A moment bootstrap for the attractive Hubbard model on the triangular bilayer at n = 7/8

Spin-½ electrons move on an infinite two-dimensional lattice with sites A and B in each cell. Each cell's bonds, with the far end's cell offset in brackets, are of two types:
  α: A–A(1,0), B–B(1,0), A–A(0,1), B–B(0,1), A–A(1,1), B–B(1,1), with t = 1
  β (between the layers): A–B, with t = 2
Each site has seven bonds.

  H = −Σ_bonds t T_ij + Σ_sites U d_i,

with T_ij = Σ_σ (c†_iσ c_jσ + h.c.), n_i = n_i↑ + n_i↓ and d_i = n_i↑ n_i↓. Here U = −4. There are n = 7/8 electrons per site, or 7/4 per cell, and e is the ground-state energy per site. Which families of operators raise the lower bound on e most?

Bounds on e are rounded outwards (lower ones down, upper ones up). Gaps and percentages come from the rounded bounds.

For any operators O_a, the matrix ⟨O_a† O_b⟩ is positive semidefinite. The expectation values (moments) of a ground state averaged over the symmetries of H obey this. So the least energy of all symmetric moments that do, and that have the given density, is a lower bound, which a sum of squares certifies. Sites are named by position, so B10 is site B of cell (1,0). The equation of motion
  [c↑(A11), H] = −[c↑(A00) + c↑(A01) + c↑(A10) + c↑(A12) + c↑(A21) + c↑(A22)] − 4 n↓(A11) c↑(A11) − 2 c↑(B11)
suggests which O to try.

Positive density matrices on single bonds, kept throughout, give e ≥ −7.9295. At that optimum the amplitudes g = ⟨c†_i↑ c_j↑⟩ around a site have Σg² = 7 × 0.4341² ≈ 1.319, above Pauli's limit ⟨n↑⟩(1 − ⟨n↑⟩) = 0.438 × 0.562 ≈ 0.246. Operators are taken from windows: those of radius 0 to 2, counted in bonds, around the site A00 hold 1, 8 and 26 sites. Taking as O every c_i and c†_i in the largest window gives −4.3748. That optimum has Σg² = 7 × 0.168² ≈ 0.198. The site is empty, spin up, spin down or doubly occupied with probabilities 0.546, 0.0165, 0.0165 and 0.421, for which Cauchy–Schwarz allows 0.0165(√0.546 + √0.421)² ≈ 0.032, so no state has these moments. Adding b_iσ = (2n_i,−σ − 1)c_iσ gives −3.6830. With windows of radius 0, 1 and 2 this bound is −7.9295, −4.0524 and −3.6830.

Upper bounds come from trial states. Uncorrelated sites, filled at random so as to minimize just the on-site terms, have energy −1.75. A BCS state (on-site pair amplitudes up to 0.25) gives e ≤ −3.3530. Separate strips holding 5/7 of the bonds, in matrix-product states of bond dimension 50, give e ≤ −3.1089. A gap is the distance from a lower bound to −3.3530, relative to the energy −1.75 + 3.3530 = 1.6030 gained over the uncorrelated sites.

Each round now tries every remaining family and keeps the best. One-site operators fill the window of radius 2, and the others that of radius 1, which has 13 bonds. Here a pair i, j is a bond; a triple i, j, k is any three connected sites; l is two bonds from i; ñ_i = n_i − 1; S is the spin. Adjoints and all spin components are included. The 4-site ρ is the density matrix of the sites A00 B00 A01 B01. A ground state also has ⟨[H, O]⟩ = 0, which is tried for number-conserving O of low degree whose equation needs no new moments. Trials above a size limit were skipped. Each entry is the rise of the rounded lower bound, in percent of the distance 0.3300 from −3.6830 to the upper bound, and 0 stands for anything under 0.05.
family | new moments at first | round 1 | round 2 | round 3 | round 4 | round 5
{n_i, n_i², S_i, c†_i c_j} | 126 | 0 | 0 | 0 | 0 | 0
{c_i c_i, c_i c_j} | 46 | 0 | 0 | 0 | 0 | 0
ñ_i c_j | 90 | 1.2 | 1.7 | kept | kept | kept
S_i c_j | 102 | 1.4 | 1.6 | 2.5 | 1.8 | kept
c†_i c_j c_j | 90 | 0.8 | 1.0 | 4.7 | kept | kept
S_i S_j | 20 | 0 | 0 | 0 | 0 | 0
c†_i c_j c_k | 969 | 0 | 0.2 | not tried | not tried | not tried
ñ_i ñ_j c_k | 694 | 0 | 0 | 0.2 | 0 | 0
c_i c_j c_k | 245 | 0 | 0 | 0 | 0 | 0
c†_i c_l | 51 | 0 | 0 | 0 | 0 | 0
S_i c_l | 159 | 2.2 | kept | kept | kept | kept
4-site ρ | 275 | 0 | 0 | 0 | 0 | 0
⟨[H, O]⟩ = 0 | 0 | no equations | no equations | no equations | 0 | 0.8
Once ñ_i c_j is in, the gain from c†_i c_j c_j grows from 1.0% to 4.7%.

In the ladder each row adds to those above it. The last columns are some uncertified means at one optimum. Sums and limits use their unrounded values.
added | moments | largest matrix | seconds for this solve alone | lower bound | gap | d_i | T_ij on α | T_ij on β | S_i·S_j on α | S_i·S_j on β | Σg² | its Cauchy–Schwarz limit
bonds only | 18 | 4 | <0.1 | −7.9295 | 285% | 0.246 | 1.736 | 1.736 | −0.287 | −0.287 | 1.319 | 0.234
c_i | 30 | 26 | <0.1 | −4.3748 | 64% | 0.421 | 0.673 | 0.673 | −0.025 | −0.025 | 0.198 | 0.032
b_i | 54 | 52 | <0.1 | −3.6830 | 21% | 0.294 | 0.596 | 0.720 | −0.069 | −0.082 | 0.165 | 0.203
S_i c_l | 213 | 82 | 0.5 | −3.6759 | 20% | 0.293 | 0.597 | 0.716 | 0.031 | −0.096 | 0.165 | 0.204
ñ_i c_j | 354 | 108 | 1 | −3.6704 | 20% | 0.290 | 0.599 | 0.714 | 0.016 | −0.094 | 0.166 | 0.206
c†_i c_j c_j | 501 | 134 | 2 | −3.6548 | 19% | 0.282 | 0.606 | 0.709 | 0.007 | −0.079 | 0.169 | 0.213
S_i c_j | 621 | 160 | 3 | −3.6487 | 18% | 0.280 | 0.613 | 0.691 | −0.029 | −0.036 | 0.171 | 0.214
⟨[H, O]⟩ = 0 | 621 | 160 | 5 | −3.6462 | 18% | 0.274 | 0.617 | 0.701 | −0.030 | −0.039 | 0.173 | 0.218
A spin with seven neighbours has Σ_j S_i·S_j ≥ −2.25. In the row 'c_i', a site holds a spin with probability 0.033, which allows −0.074, yet the sum is −0.177. The later rows respect this to 0.01.

From the bound −3.6462 after round 5, leaving out c_i costs 0.4065; b_i costs 0.1618; c†_i c_j c_j costs 0.0160; ñ_i c_j costs 0.0137; S_i c_l costs 0.0101; S_i c_j costs 0.0085; ⟨[H, O]⟩ = 0 costs 0.0025.

The gap 0.2932 of the best bound splits among the terms of H by the difference of their uncertified means:
term | coefficient per site | mean in the bound | in the best trial state | part of the gap
d_i | −4 | 0.2737 | 0.2530 | 0.083
T_ij on α bonds | −3 | 0.6167 | 0.4807 | 0.408
T_ij on β bonds | −1 | 0.7014 | 0.8989 | −0.198

Result: −3.6462 ≤ e ≤ −3.3530, a gap of 18%.